Is there a gap in a qutrit chain with the moves 10 ↔ 11 and 12 ↔ 20?

Each site of an infinite chain has the states |0⟩, |1⟩, |2⟩, and H = Σhᵢ, where hᵢ acts on 2 consecutive sites as P₁ + P₂ + (1/2)P₃, with orthogonal projectors on
P₁: |10⟩ + 2|11⟩
P₂: 2|12⟩ − 3|20⟩
P₃: the span of |01⟩, |02⟩, |21⟩
Bound Δ, the infimum of the positive spectrum over all finite defects and domain walls between zero-energy states.

All bounds are rounded outwards (lower ones down, upper ones up). The percentage width comes from the printed bounds, as does the percentage after “at least”, which is rounded down.

The moves conserve the count N(2). Up to period 3, the repeating patterns on which no term acts are 0 and 2.

Upper bounds. H maps a finite defect in such patterns only to other shapes and positions of it, and any positive level among these is at least Δ. A search of hundreds of defects for low levels gave these examples:
- …000 21 222… and …000 220 222… form a closed class, which stays in place. On it 13H = [[17,−6], [−6,22]]. Here the lowest level is 1.
- …000 1 222… and …000 20 222… form a closed class, which stays in place. On it 26H = [[21,−12], [−12,44]]. Here the lowest level is (65 − √1105)/52 ≤ 0.6108.
- …000 222… cannot move. On it H = 1/2.
- …222 000… reaches more than 1000 shapes. Keeping 3, 10, 40, 200, 1000 of them, always adding the narrowest neighbour (widths up to 3, 5, 7, 9, 11), and minimizing ⟨H²⟩/⟨H⟩, which ignores zero modes, gives Δ ≤ 0.471, 0.45828, 0.458203, 0.458203, 0.458203.

On 3 sites, h₁+h₂ splits the strings on which it acts into connected classes:
001 (and 3 more with this spectrum): 1/2
010 011 (and 3 more with this spectrum): [[7,4], [4,13]]/10, eigenvalues 1/2, 3/2
021: 1
100 101 110 111: [[2,0,4,0], [0,7,0,4], [4,0,10,4], [0,4,4,16]]/10, characteristic polynomial 250x⁴ − 875x³ + 900x² − 275x + 4, eigenvalues 0.0153, 0.524, 1.04, 1.92
102 112 120 200: [[91,52,0,0], [52,144,−60,0], [0,−60,130,−60], [0,0,−60,90]]/130, characteristic polynomial 1690x⁴ − 5915x³ + 6660x² − 2723x + 324, eigenvalues 0.202, 0.518, 1.08, 1.70
122 202: [[8,−12], [−12,31]]/26, characteristic polynomial 26x² − 39x + 4, eigenvalues (39 − √1105)/52, (39 + √1105)/52
212 220: [[21,−12], [−12,18]]/26, characteristic polynomial 26x² − 39x + 9, eigenvalues (39 − 3√65)/52, (39 + 3√65)/52

A short certificate, checked exactly, is M = 0.34{h₁,h₂} + 0.66{h₂,h₃} + {h₁,h₃} + ΣᵢΣ_P aᵢ(P) g(P) Pᵢ ≥ 0, where h = Σg(P) P:
projector | g | a₁, a₂, a₃ | g − Σa
P₁ | 1 | 0.7, 0.4, −0.35 | 0.25
P₂ | 1 | 0.19, 0.25, 0.31 | 0.25
P₃ | 1/2 | 0.02, 0.22, 0.01 | 0.25
The anticommutators have total weight 1 at each distance up to 2, as in H², and farther terms commute and have products ≥ 0. So the translates of M add up to at most H² − 0.25H, and Δ ≥ 0.25.

Lower bounds. Let εₘ be the least nonzero level of m consecutive terms with open ends. Terms more than 1 apart commute, so their products are ≥ 0, and ‖h‖ ≤ 1. Squaring the block and adding its translates, as Knabe did, then gives Δ ≥ (mεₘ − 1)/(m − 1), which no length below makes positive. More flexibly, a semidefinite program makes Σᵢⱼhᵢhⱼ/(m − |i − j|) − γΣhᵢ/m + Y⊗1 − 1⊗Y ≥ 0 on the block, where Y acts on the excited states of m − 1 terms, within each class of strings that they connect. Over all translates Y cancels and only distant products are missing, so H² ≥ γH and Δ ≥ γ.
m | largest matrix | εₘ ≥ | in the class of | unknowns in Y | γ | seconds
2 | 4 | 0.0153 | 100 | 5 | fails (≈ −0.85) | 0.01
3 | 8 | 0.0170 | 1000 | 43 | 0.428 | 0.08
4 | 16 | 0.0172 | 10000 | 195 | 0.4564 | 0.2
5 | 32 | 0.0172 | 100000 | 901 | 0.458135 | 0.7
6 | 64 | 0.0172 | 1000000 | – | not run | 0.2
7 | 128 | 0.0172 | 10000000 | – | not run | 0.5
8 | 256 | 0.0172 | 100000000 | – | not run | 1

What mattered at m = 5. Each version of that inequality is limited by a worst block state (uncertified), whose products at distance 0, 1, … add up to about the best γ, in units of its energy. With Y = 0 it has 39, 55, 6, <1, ≈0% of its energy on successive terms, whereas Y forces equal shares.
version | % of its energy in the leading parts of h | products by distance | γ
Y = 0 | P₁: 91, P₃: 9 | 0.957, −1.246, 0.098, 0.004, 0.0002 | none
no products beyond distance 1 | P₂: 60, P₃: 36, P₁: 4 | 0.818, −0.669 | 0.149
full | P₂: 74, P₃: 24, P₁: 2 | 0.879, −0.668, 0.226, 0.021, 0.001 | 0.458135

So 0.458135 ≤ Δ ≤ 0.458203, a width of 0.015% of the upper bound. The level ε₈ ≤ 0.0173, with 38, 56, 6, <1, ≈0, ≈0, ≈0, ≈0% of its energy on successive terms, lies at least 96% below Δ: the ends put it inside the bulk gap.